The order of the low levels of two electrons on charges 3/2 and 3/4 at R = 1 bohr

Two electrons move in the continuum around fixed point charges: X(1) and X(2) are a distance R apart, where R = 1. In atomic units Ĥ = h₁ + h₂ + 1/r₁₂, with h = −∇²/2 − (3/2)/r_X(1) − (3/4)/r_X(2). Energies omit the Coulomb energy among the centres, (9/8)/1 = 1.125. The point group is C∞v, of whose rotations about the z axis only multiples of 45° are used to sort the states. Levels are numbered 1¹Σ⁺, 2¹Σ⁺, … in each sector. How much of their order can be proved?

Bounds are rounded outwards (lower ones down, upper ones up). Gaps come from the printed numbers.

The states of h below −0.131 are counted by the eigenvalues above 1 of its Birman–Schwinger kernel. Expanding that in 1300 Sturmians, with a bound on the rest, shows that eigenvalue number 31 is at most 0.902, so there are only 30: 10×σ + 6×π + 3×δ + φ. Gaussian orbitals |i⟩ approximate those, and 5×σ + 3×π + δ more allow for correlation. Bounds on their residuals prove h ≥ Σ eᵢ|i⟩⟨i| − 0.131(1 − P), where P projects on all 43. These are the main ones used below, with their radius about the centre of charge, their mean inverse distance from each kind of centre (which shows where they sit) and their e:

orbital | √⟨r²⟩ | ⟨1/r_X(1)⟩ | ⟨1/r_X(2)⟩ | e
1σ | 1.02 | 1.58 | 1.09 | −1.8572
2σ | 2.17 | 0.66 | 0.75 | −0.7154
1π | 2.59 | 0.51 | 0.49 | −0.5976
3σ | 3.37 | 0.46 | 0.39 | −0.5373

Without repulsion a configuration has its bare energy, the sum of its e. A state with an electron outside P is only known to lie above −1.8572 − 0.131 = −1.9882, a ceiling on every bound from these orbitals. Bazley's projection restores part of the repulsion: by Cauchy–Schwarz, 1/r₁₂ is at least the operator that is (Q r₁₂ Q)⁻¹ on a set Q of configurations and 0 elsewhere, so that replacement lowers every level. Here Q holds all 1849 products, and the true Ĥ in the same space gives upper bounds (15 s). Each gap is relative to the level's distance below the one-electron ion at −1.857.

level | leading configuration (uncertified) | its bare energy | lower | upper | gap
1¹Σ⁺ | (1σ)² 93% | −1.8572 − 1.8572 = −3.7144 | −2.835 | −2.800 | 3.7%
1³Σ⁺ | 1σ 2σ 81% | −1.8572 − 0.7154 = −2.5726 | −2.129 | −2.125 | 1.5%
2³Σ⁺ | 1σ 3σ 79% | −1.8572 − 0.5373 = −2.3945 | −2.079 | −2.076 | 1.4%
2¹Σ⁺ | 1σ 2σ 54% | −1.8572 − 0.7154 = −2.5726 | −2.072 | −2.064 | 3.9%
1³Π | 1σ 1π 79% | −1.8572 − 0.5976 = −2.4548 | −2.069 | −2.066 | 1.4%
3¹Σ⁺ | 1σ 3σ 61% | −1.8572 − 0.5373 = −2.3945 | −2.052 | −2.046 | 3.2%
1¹Π | 1σ 1π 64% | −1.8572 − 0.5976 = −2.4548 | −2.047 | −2.043 | 2.2%

The same calculation puts every other level at −1.989 or above, so exactly 3·1 + 1·2 + 2·3 + 1·6 = 17 states lie lower, counting each level's spin and spatial degeneracy. The proved order is 1¹Σ⁺ < 1³Σ⁺ < 2³Σ⁺ < {2¹Σ⁺, 1³Π} < {3¹Σ⁺, 1¹Π}, with overlapping enclosures in braces. Repulsion puts 2³Σ⁺ below 2¹Σ⁺, although 1σ 3σ starts 0.1781 above 1σ 2σ.

Separate Temple–Lehmann bounds with correlated Gaussians narrow 1¹Σ⁺ to [−2.80367298, −2.80367073], 1³Σ⁺ to [−2.126654, −2.126307], 2¹Σ⁺ to [−2.06618, −2.06595], 1³Π to [−2.066654, −2.066437] and 3¹Σ⁺ to [−2.04782, −2.04763]. That sharpens the order to 1¹Σ⁺ < 1³Σ⁺ < 2³Σ⁺ < 1³Π < 2¹Σ⁺ < 3¹Σ⁺ < 1¹Π.

Where one configuration makes up at least half of both a triplet and a singlet of the same symmetry, the best of these enclosures test Hund's rule. The means are those of the pure configuration in each spin:

configuration | levels | ⟨r₁₂⟩ | ⟨1/r₁₂⟩ | singlet − triplet | lower level
1σ 2σ | 1³Σ⁺, 2¹Σ⁺ | 2.37, 2.03 | 0.504, 0.685 | [0.060127, 0.060704] | triplet
1σ 3σ | 2³Σ⁺, 3¹Σ⁺ | 3.28, 3.22 | 0.357, 0.435 | [0.02818, 0.03137] | triplet
1σ 1π | 1³Π, 1¹Π | 2.66, 2.45 | 0.450, 0.541 | [0.019437, 0.023654] | triplet